Raising a lower bound a few operators at a time: 3 electrons in 3 orbitals of the radical [CH2]N=S with its N–S bond stretched to 1.80 Å

The radical CH₂NS (SMILES [CH2]N=S), with its N–S bond stretched from 1.55 to 1.80 Å. We keep 3 electrons in 3 localized ROHF/cc-pVDZ orbitals of the doublet, and freeze the other 28. Filled in the mean field: 1 = σ(N–S). Half filled: 2 = π*(N–S). Empty: 3 = σ*(N–S).

Let a_p and b_p remove an up and a down electron from orbital p, and E_pq = a_p†a_q + b_p†b_q. Then H = Σ h_pq E_pq + ½ Σ (pq|rs) (E_pq E_rs − δ_qr E_ps) is defined by these rounded integrals, with h_pq = h_qp and (pq|rs) = (qp|rs) = (rs|pq). Any others are set to zero. That can drop small repulsion integrals. With that and the rounding, this H is only a model of the active space. Energies are in millihartree.
h11 = −1708, h22 = −1123, h33 = −1040, h12 = −11, h13 = −51, h23 = −3
(11|11) = 629, (11|22) = 369, (11|33) = 530, (22|22) = 435, (22|33) = 391, (33|33) = 508
(12|12) = 18, (13|13) = 139, (23|23) = 24
(11|12) = 26, (11|13) = 91, (11|23) = 17, (22|12) = −15, (22|13) = −41, (22|23) = −15, (33|12) = 15, (33|13) = 47
(12|13) = 31, (12|23) = −4, (13|23) = 17

E₀ is the lowest energy of this finite-basis H for N↑ = 2 up and N↓ = 1 down electrons. Write u_p = a_p†a_p and d_p = b_p†b_p for the occupations. ⟨H⟩ is linear in the moments, the expectation values of normal-ordered products, which make up the reduced density matrices (RDMs). As H is real, we can take the state to be real, so that a product and its adjoint have the same moment. Minimizing ⟨H⟩ over all values of the moments that meet a chosen set of necessary conditions is a semidefinite program, and gives a lower bound (the variational 2-RDM method, or bootstrap).

The N-representability conditions that we impose are:
- Sum rules: ⟨(N↑ − 2)X⟩ = ⟨(N↓ − 1)X⟩ = 0, where X is 1, a_p†a_q or b_p†b_q.
- Box bounds: a product of occupations has a moment between 0 and 1, and any other moment is within ±0.5.
- ⟨A†A⟩ ≥ 0 for each single operator A that is a product of one or two creators or annihilators.
- The square O†O has ⟨O†O⟩ ≥ 0 for every real combination O of the operators in a chosen basis, so that their moment matrix ⟨A†B⟩ is positive semidefinite. It has a block for each way of changing N↑ and N↓: a†a (with b†b and 1), a†b, b†a, aa, ba, bb, a†a†, a†b†, b†b†, a, b, a† and b†. Complete blocks give the P (pair), Q (hole pair) and G (particle–hole) conditions.

This H is small enough to diagonalize, so we do that first. To make a trial state, we take the main kets of the exact lowest state, and optimize and round their amplitudes. This trial state, which we don't normalize, gives an upper bound. In its kets, pq creates the singlet pair a_p†b_q† + a_q†b_p†, pp creates a_p†b_p†, and a lone p creates a_p†.
ψ = 100|11 2⟩ − 11|33 2⟩ + 3|22 3⟩ + 2|33 1⟩ + |12 3⟩
Its energy is U ≈ −3206.715, and its correlation energy, counted from its first ket, is 16.7. The orbitals hold 1.97, 1.00 and 0.03 electrons. By the gap we mean U minus the lower bound, and by a gain or loss a rise or fall of the lower bound. We also solve with complete blocks beforehand, and use that bound and E₀ to judge our progress and decide when to stop.

We start with an empty basis. The bound is then −4263.

At each step we look for single operators or small groups that would rule out the current minimizer, and shortlist them, mainly by cheap estimates that use ψ. We try each candidate by solving again, and keep the one that raises the bound most per operator. Those that we show or work through are picked afterwards: the winner, and a sample that favours large gains and violations. Choices are made before rounding, and ties or very near ties are broken arbitrarily. Gains, losses and computed bounds follow from the rounded gaps, so a very small gain or loss shows as zero. Moments, matrix entries, weights and other diagnostics are each rounded from unrounded values, so they can disagree in the last digits, or show as zero when small. Numbers are computed in floating point unless they are called proved. Proved bounds are rounded outwards, and the windows between them come from the printed numbers, as do percentages. By the minimizer we mean the optimal moments, taken near their analytic centre if they aren't unique.

The dual solution is a certificate: it writes ⟨H⟩ as the bound plus nonnegative terms, such as weighted squares. A term's slack is its value in ψ, so the slacks add up to the gap and show where the bound, or ψ, falls short. In a tight certificate, an operator's square can therefore have a large weight only if the operator nearly annihilates ψ. A certificate's split into squares isn't unique, so squares that we quote in different places can come from different splits. In tables, O combines the new operators, and perhaps some already in the basis, so that its square has a negative average at the minimizer.

Step 1. The gap is 1056. We try 22 candidates, and show 10.
Terms with most slack, taking at most one from each block: 278(0.5 + ⟨a1†b3†b1a3⟩) has 139; 278(0.5 + ⟨a1†b1†b3a3⟩) has 109.
The off-diagonal moments that lower the minimizer's energy most, relative to ψ, are ⟨a1†b3†b1a3⟩ = −0.5 (0.00 in ψ; coefficient 278 in ⟨H⟩, counting every term with this moment), ⟨a1†b1†b3a3⟩ = −0.5 (−0.11 in ψ; coefficient 278 in ⟨H⟩) and ⟨u1b1†b3⟩ = −0.5 (0.00 in ψ; coefficient 182 in ⟨H⟩).
add | O | ⟨O†O⟩ | in ψ | gain
a1†a3, u2, d1, b1†b3 | a1†a3 + 0.9 b1†b3 − 0.8 u2 + 0.7 d1 | −3.4 | 0.04 | 334
a1†a3, u2, b1†b3 | a1†a3 + b1†b3 − 0.6 u2 | −1.8 | 0.40 | 238
a1†a3, b1†b3 | a1†a3 + b1†b3 | −1.0 | 0.03 | 139
a1†b1, a3†b3 | a1†b1 − a3†b3 | −1.0 | <0.01 | 139
b1†a1, b3†a3 | b1†a1 − b3†a3 | −1.0 | <0.01 | 139
b2a1, b2a3 | b2a1 − b2a3 | −1.0 | <0.01 | 129
a1†b2†, a2†b1†, a2†b2†, a3†b1† | a2†b1† − a2†b2† + 0.9 a1†b2† + 0.9 a3†b1† | −7.7 | 0.01 | 131
a1†b3†, a3†b1† | a1†b3† + a3†b1† | −1.0 | <0.01 | 139
a2†b1†, a2†b2†, a3†b1† | a2†b1† + 0.9 a3†b1† − 0.8 a2†b2† | −3.7 | <0.01 | 78
a2†b1†, a3†b1† | a2†b1† + a3†b1† | −2.0 | <0.01 | 34
We keep a1†a3, u2, d1 and b1†b3. The new certificate has u2 in the square of b1†b3 + 0.31 a1†a3 − 0.24 u2 + 0.24 d1, with weight 558.

Step 2. The gap is 722. We try 22 candidates, and show 9.
Off the diagonal, the energy is lowered most by ⟨a1†b1†b3a3⟩ = −0.5 (−0.11 in ψ; coefficient 278 in ⟨H⟩), ⟨u1b1†b3⟩ = −0.50 (0.00 in ψ; coefficient 182 in ⟨H⟩) and ⟨d3a1†a3⟩ = −0.5 (0.00 in ψ; coefficient 94 in ⟨H⟩).
The minimizer has ⟨a1†b1†b3a3⟩ = −0.5 (−0.11 in ψ; coefficient 278 in ⟨H⟩), ⟨u1⟩ = 1.00, ⟨u3⟩ = 0.00, ⟨d1⟩ = 1, ⟨d3⟩ = 0, ⟨u1d1⟩ = 1.00 and ⟨u3d3⟩ = 0. For O = a1†b1† + 0.4 a3†b3†,
⟨O†O⟩ = [1 − ⟨u1⟩ − ⟨d1⟩ + ⟨u1d1⟩] + 0.16[1 − ⟨u3⟩ − ⟨d3⟩ + ⟨u3d3⟩] + 0.8⟨a1†b1†b3a3⟩ = 0.00 + 0.16 − 0.40 = −0.24, against 0.084 in ψ.
Adding a1†b1† and a3†b3† would constrain ⟨a1†b1†b3a3⟩, whose box-bound term has slack 109. They gain 116.
Other candidates:
add | O | ⟨O†O⟩ | in ψ | gain
u1 | b1†b3 + 0.8 u1 − 0.6 u2 | −0.76 | 0.055 | 44
a2†a1 | a2†a1 + b1†b3 | −1.0 | 0.01 | 43
a3†a1 | b1†b3 + 0.4 a3†a1 | −0.24 | 0.083 | 104
b1†b2 | a1†a3 + b1†b2 | −1.0 | 0.01 | 72
b3†b1 | a1†a3 + 0.4 b3†b1 | −0.24 | 0.084 | 106
d3 | a1†a3 + d3 | −1.0 | 0.03 | 88
a1†b2, a3†b2 | a1†b2 + a3†b2 | −1.0 | <0.01 | 88
b2a1, b2a3 | b2a1 − b2a3 | −1.0 | <0.01 | 88
We keep b3†b1, which moves an electron from σ(N–S) to σ*(N–S). To see why a1†a3 and b3†b1 go together, note that a1†a3|33 2⟩ = b3†b1|11 2⟩. These kets have amplitudes −11 and 100 in ψ, so they cancel in a1†a3 + 0.11 b3†b1. Its square averages to 0.0010 in ψ, against 0.013 for a1†a3 alone. The new certificate has b3†b1 in the square of a1†a3 + 0.24 b1†b3 + 0.24 b3†b1 + 0.19 d1 + …, with weight 585, and its cross terms with b3†b1 supply all of the coefficient 278 of ⟨a1†b1†b3a3⟩ in ⟨H⟩.

Step 3. The gap is 616. We try 22 candidates, and show 9.
Terms with most slack: 135(0.5 + ⟨d3a1†a3⟩) has 67; 62(0.5 + ⟨a1†b1†b3a2⟩) has 31.
(a) The minimizer has ⟨d2a1†a3⟩ = 0.5 (0.00 in ψ; coefficient −82 in ⟨H⟩), ⟨u3⟩ = 0.06, ⟨d2⟩ = 0 and ⟨u1u3⟩ = 0. For O = d2 − 0.9 a1†a3,
⟨O†O⟩ = ⟨d2⟩ + 0.81[⟨u3⟩ − ⟨u1u3⟩] − 1.8⟨d2a1†a3⟩ = 0.00 + 0.05 − 0.90 = −0.85, against 0.011 in ψ.
Adding d2 would constrain ⟨d2a1†a3⟩, whose box-bound term has slack 21. It gains 88.
(b) The minimizer has ⟨d3a1†a3⟩ = −0.5 (0.00 in ψ; coefficient 94 in ⟨H⟩) and ⟨d3⟩ = 0. For O = d3 + 0.9 a1†a3,
⟨O†O⟩ = ⟨d3⟩ + 0.81[⟨u3⟩ − ⟨u1u3⟩] + 1.8⟨d3a1†a3⟩ = 0.00 + 0.05 − 0.90 = −0.85, against 0.023 in ψ.
Adding d3 would constrain ⟨d3a1†a3⟩, whose box-bound term has slack 67. It gains 88.
(c) The minimizer has ⟨d2a1†a2⟩ = 0.5 (0.00 in ψ; coefficient −30 in ⟨H⟩) and ⟨a1†a2⟩ = −0.5 (0.00 in ψ; coefficient −22 in ⟨H⟩). For A = a2†b2†, B = a1†b2† and C = a2†b1†,
⟨A†A⟩ = 1 − ⟨u2⟩ − ⟨d2⟩ + ⟨u2d2⟩ = 0
⟨A†B⟩ = −⟨a1†a2⟩ + ⟨d2a1†a2⟩ = 1, ⟨B†B⟩ = 1 − ⟨u1⟩ − ⟨d2⟩ + ⟨u1d2⟩ = 0.06
⟨A†C⟩ = −⟨b1†b2⟩ + ⟨u2b1†b2⟩ = 0.75, ⟨B†C⟩ = ⟨a1†b2†b1a2⟩ = −0.5, ⟨C†C⟩ = 1 − ⟨u2⟩ − ⟨d1⟩ + ⟨u2d1⟩ = 0
So O = A − 0.9B − 0.8C has ⟨O†O⟩ = −3.7, against 0.01 in ψ.
Adding a1†b2†, a2†b1† and a2†b2† would constrain ⟨d2a1†a2⟩, ⟨u2b1†b2⟩, ⟨a1†b2†b1a2⟩ and ⟨a1†a2⟩, whose box-bound terms have slack 29 + 20 + 18 + 1 = 68. They gain 61.
Gains from other candidates: a1†a2 → 73; a2†a3 → 69; b1†b2 → 72; a1†b3 and a3†b3 → 88; b3a1 and b3a3 → 88; a2†b1† and a3†b1† → 34.
We keep d2, which counts the down electrons in π*(N–S). The new certificate has d2 in the square of a1†a3 − 0.59 d2 + 0.39 u2 − 0.38 d1 + …, with weight 150.

Step 4. The gap is 528. We try 22 candidates, and show 10.
(a) The minimizer has ⟨d2a1†a2⟩ = 0.5 (0.00 in ψ; coefficient −30 in ⟨H⟩) and ⟨a1†a2⟩ = −0.5 (0.00 in ψ; coefficient −22 in ⟨H⟩). For A = a2†b2†, B = a1†b2† and C = a2†b1†,
⟨A†A⟩ = 1 − ⟨u2⟩ − ⟨d2⟩ + ⟨u2d2⟩ = 0
⟨A†B⟩ = −⟨a1†a2⟩ + ⟨d2a1†a2⟩ = 1, ⟨B†B⟩ = 1 − ⟨u1⟩ − ⟨d2⟩ + ⟨u1d2⟩ = 0.06
⟨A†C⟩ = −⟨b1†b2⟩ + ⟨u2b1†b2⟩ = 0.75, ⟨B†C⟩ = ⟨a1†b2†b1a2⟩ = −0.5, ⟨C†C⟩ = 1 − ⟨u2⟩ − ⟨d1⟩ + ⟨u2d1⟩ = 0
So O = A − 0.9B − 0.8C has ⟨O†O⟩ = −3.7, against 0.01 in ψ.
Adding a1†b2†, a2†b1† and a2†b2† would constrain ⟨d2a1†a2⟩, ⟨u2b1†b2⟩, ⟨a1†b2†b1a2⟩ and ⟨a1†a2⟩, whose box-bound terms have slack 29 + 20 + 18 + 1 = 68. They gain 61.
(b) The minimizer has ⟨a1†b1†b3a2⟩ = −0.5 (0.00 in ψ; coefficient 62 in ⟨H⟩), ⟨u1⟩ = 0.94, ⟨d3⟩ = 0, ⟨u1u2⟩ = 0.94 and ⟨d1d3⟩ = 0. For O = a2†a1 + b1†b3,
⟨O†O⟩ = [⟨u1⟩ − ⟨u1u2⟩] + [⟨d3⟩ − ⟨d1d3⟩] + 2⟨a1†b1†b3a2⟩ = 0.00 + 0.00 − 1.00 = −1.00, against 0.01 in ψ.
Adding a2†a1 would constrain ⟨a1†b1†b3a2⟩, ⟨a1†b3†b1a2⟩, ⟨d2a1†a2⟩, ⟨d1a1†a2⟩ and ⟨a1†a2⟩, whose box-bound terms have slack 31 + 31 + 29 + 12 + 1 = 104. It gains 104.
(c) The minimizer has ⟨a1†b3†b1a2⟩ = −0.5 (0.00 in ψ; coefficient 62 in ⟨H⟩) and ⟨u2⟩ = 1. For O = b1†b3 + 0.9 a1†a2,
⟨O†O⟩ = [⟨d3⟩ − ⟨d1d3⟩] + 0.81[⟨u2⟩ − ⟨u1u2⟩] + 1.8⟨a1†b3†b1a2⟩ = 0.00 + 0.05 − 0.90 = −0.85, against 0.022 in ψ.
Adding a1†a2 would constrain ⟨a1†b1†b3a2⟩, ⟨a1†b3†b1a2⟩, ⟨d2a1†a2⟩, ⟨d1a1†a2⟩ and 2 more, whose box-bound terms have slack 31 + 31 + 29 + 12 + 12 = 115. It gains 101.
Gains from other candidates: u1 → 43; a2†a3 → 84; u3 → 43; b1†b2 → 72; a2†b1, a2†b2 and a3†b3 → 80; b1†a2, b1†a3 and b3†a3 → 94; b2a2, b3a2 and b2a3 → 72.
We keep a2†a1, which moves an electron from σ(N–S) to π*(N–S).

Step 5. The gap is 424. We try 22 candidates, and show 9.
Terms with most slack: 71(0.5 − ⟨u3b1†b3⟩) has 35; 62(0.5 + ⟨a1†b2†b1a3⟩) has 31; 62(0.5 + ⟨a1†b1†b2a3⟩) has 29.
Off the diagonal, the energy is lowered most by ⟨u1b1†b3⟩ = −0.5 (0.00 in ψ; coefficient 182 in ⟨H⟩), ⟨a1†b1†b3a3⟩ = −0.24 (−0.11 in ψ; coefficient 278 in ⟨H⟩), ⟨a1†b2†b1a3⟩ = −0.5 (0.00 in ψ; coefficient 62 in ⟨H⟩) and ⟨a1†b1†b2a3⟩ = −0.5 (−0.03 in ψ; coefficient 62 in ⟨H⟩).
The minimizer has ⟨u3b1†b3⟩ = 0.5 (0.00 in ψ; coefficient 94 in ⟨H⟩), ⟨u3d1⟩ = 0.06 and ⟨u3d3⟩ = 0.00. For O = b3a3 − 0.9 b1a3,
⟨O†O⟩ = ⟨u3d3⟩ + 0.81⟨u3d1⟩ − 1.8⟨u3b1†b3⟩ = 0.00 + 0.05 − 0.90 = −0.85, against 0.010 in ψ.
Adding b1a3 and b3a3 would constrain ⟨u3b1†b3⟩, whose box-bound term has slack 35. They gain 43.
Other candidates:
add | O | ⟨O†O⟩ | in ψ | gain
u1 | b1†b3 + 0.7 u1 − 0.5 d1 | −0.65 | 0.051 | 44
a2†a3 | a2†a3 − d2 | −1.0 | <0.01 | 82
a3†a2 | b1†b3 − d2 + 0.8 a3†a2 | −1.0 | 0.61 | 57
b1†b2 | a2†a1 + b1†b2 | −1.0 | <0.01 | 90
b2†b1 | a2†a1 + 0.9 a1†a3 + 0.7 b2†b1 | −0.79 | 0.46 | 79
b3†b2 | a2†a1 − b3†b2 | −1.0 | <0.01 | 46
b1†a2, b1†a3, b3†a3 | b1†a2 − b1†a3 − 0.7 b3†a3 | −3.4 | 0.03 | 94
a1†b2†, a2†b1†, a3†b1† | a2†b1† + a3†b1† + 0.7 a1†b2† | −3.4 | 0.01 | 83
We keep b1†b2, which moves an electron from π*(N–S) to σ(N–S). Since b1†b2 puts an electron into the nearly full σ(N–S), it nearly annihilates ψ, and its square averages to only 0.0010 there. The new certificate has b1†b2 in the square of b1†b2 − 0.17 u2 + 0.17 d1 + 0.13 a1†a3 + …, with weight 235, and its cross terms with b1†b2 supply all of the coefficient 62 of ⟨a1†b2†b1a3⟩ in ⟨H⟩.

Step 6. The gap is 334. We try 22 candidates, and show 9.
The minimizer has ⟨a2†b1†b2a3⟩ = 0.5 (0.01 in ψ; coefficient −8 in ⟨H⟩) and ⟨a2†b1†b3a3⟩ = −0.5 (−0.02 in ψ; coefficient 34 in ⟨H⟩). For A = b1†b2, B = b1†b3 and C = a3†a2,
⟨A†A⟩ = ⟨d2⟩ − ⟨d1d2⟩ = 0.00
⟨A†B⟩ = ⟨b2†b3⟩ − ⟨d1b2†b3⟩ = 0.00, ⟨B†B⟩ = ⟨d3⟩ − ⟨d1d3⟩ = 0.00
⟨A†C⟩ = ⟨a2†b1†b2a3⟩ = 0.5, ⟨B†C⟩ = ⟨a2†b1†b3a3⟩ = −0.5, ⟨C†C⟩ = ⟨u2⟩ − ⟨u2u3⟩ = 0.94
So O = A − B − 0.8C has ⟨O†O⟩ = −1.0, against 0.59 in ψ.
Adding a3†a2 would constrain ⟨d2a2†a3⟩, ⟨a2†b3†b1a3⟩, ⟨a2†b1†b3a3⟩, ⟨d1a2†a3⟩ and ⟨a2†b1†b2a3⟩, whose box-bound terms have slack 20 + 17 + 16 + 12 + 4 = 69. It gains 61.
Other candidates:
add | O | ⟨O†O⟩ | in ψ | gain
a2†a3 | a2†a3 − b1†b2 | −1.0 | <0.01 | 86
a3†a1 | a2†a1 + b1†b2 + 0.8 a3†a1 | −1.0 | 0.59 | 60
b2†b3 | a2†a1 − b2†b3 | −1.0 | 0.01 | 36
a1†b2, a3†b1, a3†b3 | a1†b2 − a3†b3 − 0.6 a3†b1 | −1.9 | 0.32 | 80
b1†a2, b1†a3, b3†a3 | b1†a2 − b1†a3 − 0.7 b3†a3 | −3.4 | 0.03 | 94
b1†a3, b3†a3 | b1†a3 + 0.9 b3†a3 | −0.85 | 0.012 | 43
b2a2, b3a2, b2a3 | b2a2 − b3a2 − b2a3 | −3.0 | 0.01 | 71
b1a3, b3a3 | b3a3 − 0.9 b1a3 | −0.85 | 0.010 | 43
We keep a2†a3, which moves an electron from σ*(N–S) to π*(N–S). Since a2†a3 takes an electron from the nearly empty σ*(N–S), it nearly annihilates ψ, and its square averages to only 0.0005 there. The new certificate has a2†a3 in the square of a2†a3 − 0.08 u2 + 0.08 d1 + 0.08 b1†b3 + …, with weight 223, and its cross terms with a2†a3 supply all of the coefficient 34 of ⟨a2†b3†b1a3⟩ in ⟨H⟩.

Step 7. The gap is 248.1. We try 22 candidates, and show 11.
Terms with most slack: 66(0.5 − ⟨u3b1†b3⟩) has 33; 62(0.5 + ⟨a1†b1†b2a3⟩) has 29; 48(0.5 + ⟨a2†b3†b2a3⟩) has 24.
(a) The minimizer has ⟨a1†b3†b2a2⟩ = 0.5 (0.00 in ψ; coefficient −8 in ⟨H⟩), ⟨u1⟩ = 0.94, ⟨d2⟩ = 0.00, ⟨u1u2⟩ = 0.94 and ⟨d2d3⟩ = 0. For O = a2†a1 − b3†b2,
⟨O†O⟩ = [⟨u1⟩ − ⟨u1u2⟩] + [⟨d2⟩ − ⟨d2d3⟩] − 2⟨a1†b3†b2a2⟩ = 0.00 + 0.00 − 1.00 = −1.00, against less than 0.01 in ψ.
Adding b3†b2 would constrain ⟨a2†b2†b3a3⟩, ⟨a1†b2†b3a3⟩, ⟨u2b2†b3⟩ and ⟨a1†b3†b2a2⟩, whose box-bound terms have slack 24 + 17 + 15 + 4 = 60. It gains 59.8.
(b) The minimizer has ⟨a1†b2†b1a2⟩ = −0.5 (0.00 in ψ; coefficient 36 in ⟨H⟩) and ⟨a2†b1†b2a3⟩ = 0.5 (0.01 in ψ; coefficient −8 in ⟨H⟩). For A = a2†a1, B = a2†a3 and C = b2†b1,
⟨A†A⟩ = ⟨u1⟩ − ⟨u1u2⟩ = 0.01
⟨A†B⟩ = ⟨a1†a3⟩ − ⟨u2a1†a3⟩ = 0, ⟨B†B⟩ = ⟨u3⟩ − ⟨u2u3⟩ = 0.01
⟨A†C⟩ = ⟨a1†b2†b1a2⟩ = −0.5, ⟨B†C⟩ = ⟨a2†b1†b2a3⟩ = 0.5, ⟨C†C⟩ = ⟨d1⟩ − ⟨d1d2⟩ = 1.00
So O = A − B + 0.7C has ⟨O†O⟩ = −0.89, against 0.47 in ψ.
Adding b2†b1 would constrain ⟨a1†b1†b2a3⟩, ⟨a1†b2†b1a2⟩ and ⟨a2†b1†b2a3⟩, whose box-bound terms have slack 29 + 18 + 4 = 51. It gains 49.1.
(c) The minimizer has ⟨a1†b2†b3a2⟩ = 0.5 (0.00 in ψ; coefficient −8 in ⟨H⟩) and ⟨d3⟩ = 0.00. For O = a2†a1 − b2†b3,
⟨O†O⟩ = [⟨u1⟩ − ⟨u1u2⟩] + [⟨d3⟩ − ⟨d2d3⟩] − 2⟨a1†b2†b3a2⟩ = 0.00 + 0.00 − 1.00 = −1.00, against 0.01 in ψ.
Adding b2†b3 would constrain ⟨a2†b3†b2a3⟩, ⟨a1†b3†b2a3⟩, ⟨u2b2†b3⟩ and ⟨a1†b2†b3a2⟩, whose box-bound terms have slack 24 + 17 + 15 + 4 = 60. It gains 60.0.
Gains from other candidates: u1 → 54.8; u3 → 54.8; a1†b1, a1†b3 and a2†b2 → 65.1; a2†b2 and a3†b3 → 24.0; a2†b3 and a3†b2 → 24.0; b1†a3, b2†a1 and b3†a3 → 80.6; b1a3 and b3a3 → 43.0; a1†b1†, a1†b2† and a1†b3† → 69.5.
We keep b2†b3, which moves an electron from σ*(N–S) to π*(N–S).

Step 8. The gap is 188.1. We try 22 candidates, and show 7.
Off the diagonal, the energy is lowered most by ⟨u1b1†b3⟩ = −0.5 (0.00 in ψ; coefficient 182 in ⟨H⟩), ⟨a1†b1†b3a3⟩ = −0.24 (−0.11 in ψ; coefficient 278 in ⟨H⟩), ⟨a1†b1†b2a3⟩ = −0.5 (−0.03 in ψ; coefficient 62 in ⟨H⟩) and ⟨u1b1†b2⟩ = −0.5 (0.00 in ψ; coefficient 52 in ⟨H⟩).
add | O | ⟨O†O⟩ | in ψ | gain
u1 | u1 + 0.9 b1†b2 + 0.9 b1†b3 − 0.6 d1 | −1.6 | 0.17 | 71.7
u1, u3, b3†b2 | u3 − 0.9 b1†b3 − 0.9 b3†b2 − 0.5 u1 | −2.4 | 0.26 | 116.6
a3†a1 | b1†b2 + b2†b3 + 0.8 a3†a1 | −1.0 | 0.60 | 60.4
u3 | u3 − 0.7 b1†b3 − 0.7 b2†b3 | −1.3 | 0.02 | 71.8
b3†b2 | a2†a1 − b3†b2 | −1.0 | <0.01 | 44.8
a3†b1, a3†b2, a3†b3 | a3†b2 + a3†b3 + 0.6 a3†b1 | −1.9 | 0.36 | 60.5
b1a3, b3a3 | b3a3 − 0.9 b1a3 | −0.85 | 0.010 | 43.0
We keep u3, which counts the up electrons in σ*(N–S). The new certificate has u3 in the square of b1†b3 − 0.4 a1†a3 + 0.35 b2†b3 − 0.17 u3 + …, with weight 289.

Step 9. The gap is 116.3. We try 22 candidates, and show 11.
Terms with most slack: 62(0.5 + ⟨a1†b1†b2a3⟩) has 29; 48(0.5 + ⟨a2†b2†b3a3⟩) has 24.
(a) The minimizer has ⟨a1†b2†b1a2⟩ = −0.5 (0.00 in ψ; coefficient 36 in ⟨H⟩), ⟨u1⟩ = 0.94, ⟨u2⟩ = 0.99, ⟨d1⟩ = 1.00, ⟨d2⟩ = 0.00, ⟨u1d2⟩ = 0.00 and ⟨u2d1⟩ = 0.99. For O = a2†b1† + 0.9 a1†b2†,
⟨O†O⟩ = [1 − ⟨u2⟩ − ⟨d1⟩ + ⟨u2d1⟩] + 0.81[1 − ⟨u1⟩ − ⟨d2⟩ + ⟨u1d2⟩] + 1.8⟨a1†b2†b1a2⟩ = 0.00 + 0.05 − 0.90 = −0.85, against 0.010 in ψ.
Adding a1†b2† and a2†b1† would constrain ⟨a1†b2†b1a2⟩, whose box-bound term has slack 18. They gain 17.6.
(b) The minimizer has ⟨a1†b2†b3a3⟩ = −0.5 (0.00 in ψ; coefficient 34 in ⟨H⟩), ⟨a1†b1†b2a3⟩ = −0.5 (−0.03 in ψ; coefficient 62 in ⟨H⟩), ⟨d3⟩ = 0.00, ⟨u1u3⟩ = 0.01, ⟨d1d2⟩ = 0 and ⟨d2d3⟩ = 0. For O = b1†b2 + b2†b3 + 0.8 a3†a1,
⟨O†O⟩ = [⟨d2⟩ − ⟨d1d2⟩] + [⟨d3⟩ − ⟨d2d3⟩] + 0.64[⟨u1⟩ − ⟨u1u3⟩] + 1.6⟨a1†b1†b2a3⟩ + 1.6⟨a1†b2†b3a3⟩ = 0.00 + 0.00 + 0.60 − 0.80 − 0.80 = −1.00, against 0.60 in ψ.
Adding a3†a1 would constrain ⟨a1†b1†b2a3⟩ and ⟨a1†b2†b3a3⟩, whose box-bound terms have slack 29 + 17 = 46. It gains 60.9.
(c) The minimizer has ⟨a1†b3†b2a2⟩ = 0.5 (0.00 in ψ; coefficient −8 in ⟨H⟩) and ⟨u1u2⟩ = 0.93. For O = a2†a1 − b3†b2,
⟨O†O⟩ = [⟨u1⟩ − ⟨u1u2⟩] + [⟨d2⟩ − ⟨d2d3⟩] − 2⟨a1†b3†b2a2⟩ = 0.01 + 0.00 − 1.00 = −0.99, against less than 0.01 in ψ.
Adding b3†b2 would constrain ⟨a2†b2†b3a3⟩, ⟨a1†b2†b3a3⟩ and ⟨a1†b3†b2a2⟩, whose box-bound terms have slack 24 + 17 + 4 = 45. It gains 44.8.
Gains from other candidates: a1†a2 → 22.1; b2†b1 → 50.3; a1†b2 and a2†b3 → 4.0; a1†b3, a2†b3 and a3†b2 → 41.0; a2†b3 and a3†b2 → 24.0; b2a1, b2a2 and b3a3 → 41.0; b3a1 and b2a2 → 4.0; b2a2 and b3a3 → 24.0.
We keep a3†a1, which moves an electron from σ(N–S) to σ*(N–S). Note that b1†b3|33 2⟩ = a3†a1|11 2⟩. These kets have amplitudes −11 and 100 in ψ, so they cancel in b1†b3 + 0.11 a3†a1. Its square averages to 0.00039 in ψ, against 0.012 for b1†b3 alone. The new certificate has a3†a1 in the square of b1†b3 + 0.47 b1†b2 + 0.29 d1 + 0.17 a3†a1 + …, with weight 399, and its cross terms with a3†a1 supply all of the coefficient 62 of ⟨a1†b1†b2a3⟩ in ⟨H⟩.

Steps 10 to 15, showing only what we keep:
step | gap | add | O | ⟨O†O⟩ | in ψ | gain
10 | 55.4 | b3†b2 | a2†a1 − b3†b2 | −1.0 | <0.01 | 28.2
11 | 27.24 | b2†b1 | a2†a1 − a2†a3 + 0.7 b2†b1 | −0.90 | 0.47 | 22.94
12 | 4.30 | a3†a2 | b1†b3 + 0.1 a3†a1 + 0.1 a3†a2 | −0.014 | 0.0064 | 1.89
13 | 2.408 | a1†a2 | b1†b2 + 0.9 a1†a2 | −0.10 | 0.012 | 0.778
14 | 1.630 | 1 | b3†b2 + 0.8 u2 − 0.8 | −0.0034 | 0.0016 | 0.438
15 | 1.192 | a1†b3, a3†b1 | a1†b3 − 0.1 a3†b1 | −0.014 | 0.0001 | 1.062

With 19 operators added, the bound is −3206.845 and the gap is 0.130. We stop here, because little is left to gain in this way.

If a square averages to −v at the minimizer, forcing it up to zero should raise the bound by about kv²/2, where k is its stiffness. A new operator often gains more than that, since it allows other squares too. One extra solve gives the stiffness of every square: 1/k = gᵀ(∇²Φ)⁻¹g, where g is the gradient of that average with respect to the independent moments, and Φ = −μ Σ log det is the interior-point solver's barrier, summed over the blocks and scalar inequalities, at the central path's point with μ = gap/200. These estimates can be a poor guide, so we leave them out at steps where box bounds account for much of the gap.

To judge what completing one block would gain, we can add up kv²/2 over the negative eigenvectors that it would have at the last minimizer:
block | lowest eigenvalue | Σ kv²/2 | gain
a†a | 0 | 0 | 0.000
a†b | −0.0034 | 0.14 | 0.087
b†a | −0.00057 | 0.025 | 0.029
aa | 0.0006 | 0 | 0.000
ba | −0.00091 | 0.024 | 0.084
bb | 0 | 0 | 0.000
a†a† | 0 | 0 | 0.000
a†b† | −0.0013 | 0.092 | 0.084
b†b† | 0.0005 | 0 | 0.000
Completing every block, which gives all of P, Q and G, would leave a gap of 0.043. Adding the T1 and T2 conditions as well, ⟨O†O + OO†⟩ ≥ 0 for every cubic O, would leave 0.043.

To see which of the first 14 choices still matter, we take each out of the final basis in turn:
operators | gain when added | loss if removed now
a1†a3, u2, d1, b1†b3 | 334 | 486
b3†b1 | 106 | 2.584
d2 | 88 | 133.2
a2†a1 | 104 | 2.97
b1†b2 | 90 | 36.9
a2†a3 | 86 | 24.04
b2†b3 | 60.0 | 1.568
u3 | 71.8 | 71.9
a3†a1 | 60.9 | 2.341
b3†b2 | 28.2 | 4.25
b2†b1 | 22.94 | 0.827
a3†a2 | 1.89 | 0.401
a1†a2 | 0.778 | 0.702
1 | 0.438 | 0.722

Call an orbital full if it holds over 1.5 electrons in ψ, empty if under 0.5, and otherwise half-full. This is what the bound loses when a whole class of operators is taken out of the basis, leaving aside the constant and any linear operators:
takes electrons from | puts them into | operators | loss
half-full | full | 2 | 56.3
empty | full | 3 | 341
full | half-full | 2 | 20.53
half-full | half-full | 2 | 338
empty | half-full | 2 | 47.3
full | empty | 3 | 124.6
half-full | empty | 2 | 24.91
empty | empty | 1 | 71.9
full | full | 1 | 71.9

For a proof in whole numbers, we take the conditions that we chose, and leave out operators or split blocks wherever that loses little. We then search for whole numbers near their sum-of-squares certificate for 40⟨H⟩, by lattice reduction and simulated annealing. Each Gram matrix Z below is given by its lower triangle. It is positive semidefinite, since in Gaussian elimination every pivot is positive, and so Σ Z_AB ⟨A†B⟩ ≥ 0.

a1†a3: 21619
b1†b3: 5486 17955
1: 1538 6696 13686
d2: −2623 −7718 −13332 13421
b1†b2: 1221 2743 2342 −2421 8305
a2†a3: 1111 664 90 −461 −164 7158
u2: −3163 −4910 −9161 9133 −1549 −699 6465
u3: 1468 −1920 −4601 4207 −486 120 2769 1961
d1: 1952 −1646 −4467 4120 −746 698 2621 1842 1869
a2†a1: 3305 1138 −635 115 695 137 −61 928 744 1477
b3†b2: 459 −675 −1425 1561 −936 925 887 256 549 −489 861
b2†b3: 782 1897 3040 −3118 605 960 −2167 −936 −843 0 −240 836
b3†b1: 2393 622 181 −309 133 291 −370 160 227 362 72 111 269
a3†a1: 655 2049 779 −897 565 66 −570 −213 −192 153 −102 221 74 242
a1†a2: 885 878 1276 −1315 616 196 −953 −317 −304 150 −160 329 102 114 177
b2†b1: 675 158 48 −76 37 −80 −91 46 52 104 0 9 72 19 25 23
a3†a2: 140 389 111 −139 −80 26 −90 −29 −18 25 0 35 16 40 11 4 11
Pivots: 21619, 16563, 11176, 309, 7720, 6811, 59, 46, 0.06, 66, 14, 4.1, 0.06, 0.006, 3.1, 0.02, 0.002

a1†b3: 10082
a3†b1: −1118 124
Pivots: 10082, 0.02

Single squares, with |O|² = O†O: 3442|a3†b3|²
Sum rules: (N↑ − 2)(−44085 + 18434 u1 + 920 a1†a2 + 4802 a1†a3 − 2740 u2 + 956 a2†a3 + 19051 u3 + 17640 d1 + 2080 b1†b2 + 7280 b1†b3 + 7226 d2 + 1360 b2†b3 + 23762 d3) + (N↓ − 1)(−26391 + 7520 u1 + 1200 a1†a2 + 3760 a1†a3 − 8122 u2 + 877 d1 + 3778 b1†b2 + 11240 b1†b3 − 16571 d2 + 5098 b2†b3 + 2886 d3)
Subtract the averages of all these from 40⟨H⟩. For example, these coefficients of 40⟨H⟩ split as follows:
⟨a1†a3⟩: −4080 = 4482 (a†a) − 8562 (sum rules)
⟨u2a1†a3⟩: −2960 = −7762 (a†a) + 4802 (sum rules)
⟨d1a1†a3⟩: 7280 = 3520 (a†a) + 3760 (sum rules)
⟨a1†b1†b2a3⟩: 2480 = 2480 (a†a)
⟨a1†b1†b3a3⟩: 11120 = 8884 (a†a) + 2236 (a†b)
⟨a2†b1†b3a3⟩: 1360 = 1360 (a†a)
The remainder is −128247 − 28⟨u2⟩ + 16⟨u1u3⟩ + 14⟨u1d2⟩ + 30⟨u2d2⟩ + 29822⟨d1d2⟩ + 30101⟨d1d3⟩ + 30062⟨d2d3⟩, which by the box bounds is at least −128275.
So E₀ ≥ −128275/40. The computed bound was −3206.845, so this shorter proof gives up 0.030.

With the trial state, we have proved −3206.875 ≤ E₀ ≤ −3206.714, a window of 0.161, or 1.0% of ψ's correlation energy. Our earlier diagonalization gave E₀ ≈ −3206.757, so the lower bound is off by 0.118 and the upper by 0.043.